Is the CCSD density matrix that of any state? Isocyanoallene (C₄H₃N) with C1–C2 at 1.9 Å, (8e, 8o)

The model geometry is Cs, with these bond lengths in Å: C1–C2 1.29; C2–C3 1.30; C3–N 1.36; C4–N 1.17; C1–H1, C1–H2 1.08; C3–H3 1.09. Angles: C1–C2–C3 180°, C3–N–C4 180°, N–C3–C2 123°, H3–C3–C2 123°, H1–C1–C2 122°. Dihedrals: N–C3–C1–H1 −90°, H3–C3–C1–H1 90°. From there C1–C2 is set to 1.9 Å, the pieces moving rigidly. H is the Coulomb Hamiltonian of 8 electrons in the 8 natural orbitals of a ¹A′ CASSCF/6-31G solution, with 13 inner orbitals (11 a′, 2 a″) kept full. This finite model is defined by its integrals in double precision, and its lower bounds say nothing about the continuum.

Orbitals (Cs labels; main atomic weights):
1 (a′): σ(C2–C3); C3 2p 37%, C2 2s 29%, C2 2p 19%
2 (a″): π(C2–C3); C3 2p 50%, C2 2p 47%
3 (a′): σ(C1–C2); C1 2p 34%, C2 2p 30%, C2 2s 26%
4 (a′): π(C1–C2); C1 2p 52%, C2 2p 45%
5 (a′): π*(C1–C2); C2 2p 50%, C1 2p 47%
6 (a′): σ*(C1–C2); C1 2p 37%, C2 2s 27%, C1 2s 16%
7 (a″): π*(C2–C3); C2 2p 52%, C3 2p 44%
8 (a′): σ*(C2–C3); C2 2p 32%, C3 2s 26%, C3 2p 21%

The determinant Φ with occupations |22220000⟩ lies at −207.2608 hartree. E is H's lowest singlet eigenvalue, in millihartree (mEh) from there, and −E will be called the correlation energy. Which positivity conditions do the CCSD moments break, and does that take the CCSD energy below E?

Energy bounds are rounded outwards (lower ones down, upper ones up), and the Hartree–Fock, MP2, CCSD and CCSD(T) energies towards E. The bounds' gaps, and the percentages that follow, come from the printed numbers.

⟨H⟩ is linear in the one- and two-electron density matrices (the moments), so its minimum under conditions that every state obeys is a lower bound, here certified in interval arithmetic. The minimizing moments are called the optimum. With annihilators a, occupations n = a†a and their total N, ⟨B†B⟩ ≥ 0 for any linear combination B of monomials aa (D), a†a† (Q) or a†a (G). For aaa (T1) or a†aa (T2), the three-electron terms cancel in ⟨B†B + BB†⟩ ≥ 0. The moments are spin-invariant, and obey the sum rules ⟨X(N − 8)⟩ = ⟨XS_z⟩ = 0 for X = 1 or a†a.

Full CI (924 ¹A′ functions) gives a state Ψ with the leading weights |22220000⟩ 0.760, |22202000⟩ 0.122, |22111100⟩ 0.032, |20220020⟩ 0.025, |22020200⟩ 0.015, |21211010⟩ 0.0076. Ψ proves E ≤ −196.152 and is numerically exact, so a lower bound's gap to that is its own slack. MP2, CCSD (iterated from the CISD amplitudes) and CCSD(T) are floating-point values for the same H, on the restricted Hartree–Fock solution that Φ relaxes to. Its HOMO–LUMO gap is 0.38 hartree. In mEh from Φ, it lies at −3.546, MP2 at −147.991, CCSD at −192.414 and CCSD(T) at −195.506.

The CCSD moments are symmetrized matrix elements between its left (Λ) and right states. They obey the sum rules and give its energy, but since the two states differ, squares need not be positive. Like the optima, they are uncertified. In this selection, n with no arrow counts both spins, and S is an orbital's spin.
rounded mean of | Ψ | CCSD | DQG+T1+T2 | DQG
n₁ | 1.981 | 1.982 | 1.980 | 1.973
n₂ | 1.912 | 1.910 | 1.910 | 1.894
n₃ | 1.911 | 1.916 | 1.907 | 1.899
n₄ | 1.680 | 1.679 | 1.683 | 1.689
n₅ | 0.318 | 0.319 | 0.314 | 0.308
n₆ | 0.094 | 0.088 | 0.099 | 0.109
n₇ | 0.088 | 0.090 | 0.090 | 0.105
n₈ | 0.016 | 0.016 | 0.017 | 0.023
a†₅↑a†₅↓a₄↓a₄↑ | −0.332 | −0.334 | −0.329 | −0.325
a†₇↑a†₇↓a₂↓a₂↑ | −0.172 | −0.173 | −0.172 | −0.185
a†₆↑a†₆↓a₃↓a₃↑ | −0.143 | −0.139 | −0.145 | −0.151
S₃·S₄ | −0.024 | −0.027 | −0.025 | −0.030
S₅·S₆ | −0.024 | −0.027 | −0.025 | −0.029

An eigenvalue is the least value of a condition's mean square over B with coefficients of norm 1. For the CCSD moments:
condition | eigenvalue | its operator B
D | −0.0025 | 0.78 a₅↓a₅↑ − 0.51 a₆↓a₆↑ + 0.30 a₄↓a₄↑ − 0.13 a₅↓a₄↑ + 0.13 a₅↑a₄↓ + …
Q | −0.0024 | 0.68 a†₄↑a†₄↓ − 0.65 a†₃↑a†₃↓ + 0.27 a†₅↑a†₅↓ + 0.11 a†₄↑a†₅↓ − 0.11 a†₄↓a†₅↑ + …
G | −0.0034 | 0.57 a†₃↑a₆↑ + 0.57 a†₃↓a₆↓ + 0.38 a†₄↑a₅↑ + 0.38 a†₄↓a₅↓ + …
T1 | −0.0011 | 0.52 a₆↑a₄↓a₄↑ − 0.50 a₅↑a₄↓a₃↑ + 0.36 a₅↓a₄↑a₃↑ − 0.34 a₈↑a₄↓a₄↑ − 0.27 a₆↑a₃↓a₃↑ + …
T2 | −0.0078 | 0.46 n₅↑a₄↑ − 0.46 a†₄↓a₅↓a₅↑ + 0.45 n₅↓a₄↑ − 0.30 n₄↓a₄↑ + 0.19 n₆↓a₄↑ + …

CCSD violates D, for example on orbitals 4 [π(C1–C2)] and 5 [π*(C1–C2)]. Take B₁ = a₄↓a₄↑ and B₂ = a₅↓a₅↑.
rounded mean of | Ψ | CCSD
B₁†B₁ = n₄↑n₄↓ | 0.8184 | 0.8153
B₂†B₂ = n₅↑n₅↓ | 0.1370 | 0.1357
B₁†B₂ = a†₄↑a†₄↓a₅↓a₅↑ | −0.3324 | −0.3343
In the last column the cross term's size exceeds the Cauchy–Schwarz limit √(0.8153×0.1357) = 0.3326. For B = 2B₁ + 5B₂, ⟨B†B⟩ = 4×0.8153 + 25×0.1357 − 20×0.3343 = −0.0323, against 0.0506 in Ψ.

CCSD violates Q, for example on orbitals 3 [σ(C1–C2)], 4 [π(C1–C2)] and 5 [π*(C1–C2)]. Take B₁ = a†₅↑a†₅↓, B₂ = a†₄↑a†₄↓ and B₃ = a†₃↑a†₃↓.
rounded mean of | Ψ | CCSD
B₁†B₁ = (1−n₅↑)(1−n₅↓) = 1 − n₅↑ − n₅↓ + n₅↑n₅↓ | 0.8194 | 0.8162
B₂†B₂ = (1−n₄↑)(1−n₄↓) = 1 − n₄↑ − n₄↓ + n₄↑n₄↓ | 0.1380 | 0.1366
B₃†B₃ = (1−n₃↑)(1−n₃↓) = 1 − n₃↑ − n₃↓ + n₃↑n₃↓ | 0.0243 | 0.0204
B₁†B₂ = a₅↓a₅↑a†₄↑a†₄↓ = a†₄↑a†₄↓a₅↓a₅↑ | −0.3324 | −0.3343
B₁†B₃ = a₅↓a₅↑a†₃↑a†₃↓ = a†₃↑a†₃↓a₅↓a₅↑ | −0.0169 | −0.0137
B₂†B₃ = a₄↓a₄↑a†₃↑a†₃↓ = a†₃↑a†₃↓a₄↓a₄↑ | 0.0104 | 0.0106
For B = 2B₁ + 5B₂ − B₃, the last column gives ⟨B†B⟩ = 4×0.8162 + 25×0.1366 + 0.0204 − 20×0.3343 + 4×0.0137 − 10×0.0106 = −0.0370, against 0.0675 in Ψ.

CCSD violates G, for example on orbitals 3 [σ(C1–C2)], 4 [π(C1–C2)], 5 [π*(C1–C2)] and 6 [σ*(C1–C2)]. Take B₁ = a†₆↓a₄↓ and B₂ = a†₃↑a₅↑.
rounded mean of | Ψ | CCSD
B₁†B₁ = n₄↓(1−n₆↓) = n₄↓ − n₄↓n₆↓ | 0.8102 | 0.8052
B₂†B₂ = (1−n₃↑)n₅↑ = n₅↑ − n₃↑n₅↑ | 0.0154 | 0.0084
B₁†B₂ = a†₄↓a₆↓a†₃↑a₅↑ = a†₃↑a†₄↓a₆↓a₅↑ | 0.0805 | 0.0857
In the last column the cross term's size exceeds the Cauchy–Schwarz limit √(0.8052×0.0084) = 0.0822. For B = B₁ − 8B₂, ⟨B†B⟩ = 0.8052 + 64×0.0084 − 16×0.0857 = −0.0284, against 0.5078 in Ψ.

The lower bounds L are:
conditions | L | gap over −E | seconds
DQ | −966.373 | 393% | 0.4
DQG | −221.835 | 13% | 0.7
DQG+T1 | −205.073 | 4.5% | 1.5
DQG+T1+T2 | −197.762 | 0.82% | 9.8
Each comes with an identity ⟨H⟩ − L = a sum of squares, which holds for any moments that obey the sum rules. Split by condition, the certificates found give, in mEh:
certificate | moments | D | Q | G | T1 | T2 | rounding | ⟨H⟩ − L
DQ | Ψ | 393.138 | 377.082 | – | – | – | 0.001 | 770.221
DQ | CCSD | 393.545 | 380.414 | – | – | – | 0.000 | 773.959
DQG | Ψ | 2.752 | 4.326 | 18.604 | – | – | 0.001 | 25.683
DQG | CCSD | 2.594 | 4.015 | 22.812 | – | – | 0.000 | 29.421
DQG+T1 | Ψ | 0.327 | 0.604 | 3.166 | 4.823 | – | 0.001 | 8.921
DQG+T1 | CCSD | −0.052 | −0.071 | 7.732 | 5.050 | – | 0.000 | 12.659
DQG+T1+T2 | Ψ | 0.029 | 0.053 | 0.520 | 0.004 | 1.003 | 0.001 | 1.610
DQG+T1+T2 | CCSD | −0.039 | −0.023 | 2.805 | 0.003 | 2.603 | −0.001 | 5.348

CCSD is at least 3.738 mEh above E (about 1.9% of −E), although no state has its moments. CCSD(T) is at least 0.646 mEh above E (about 0.33% of −E). MP2 is at least 48.161 mEh above E (about 25% of −E).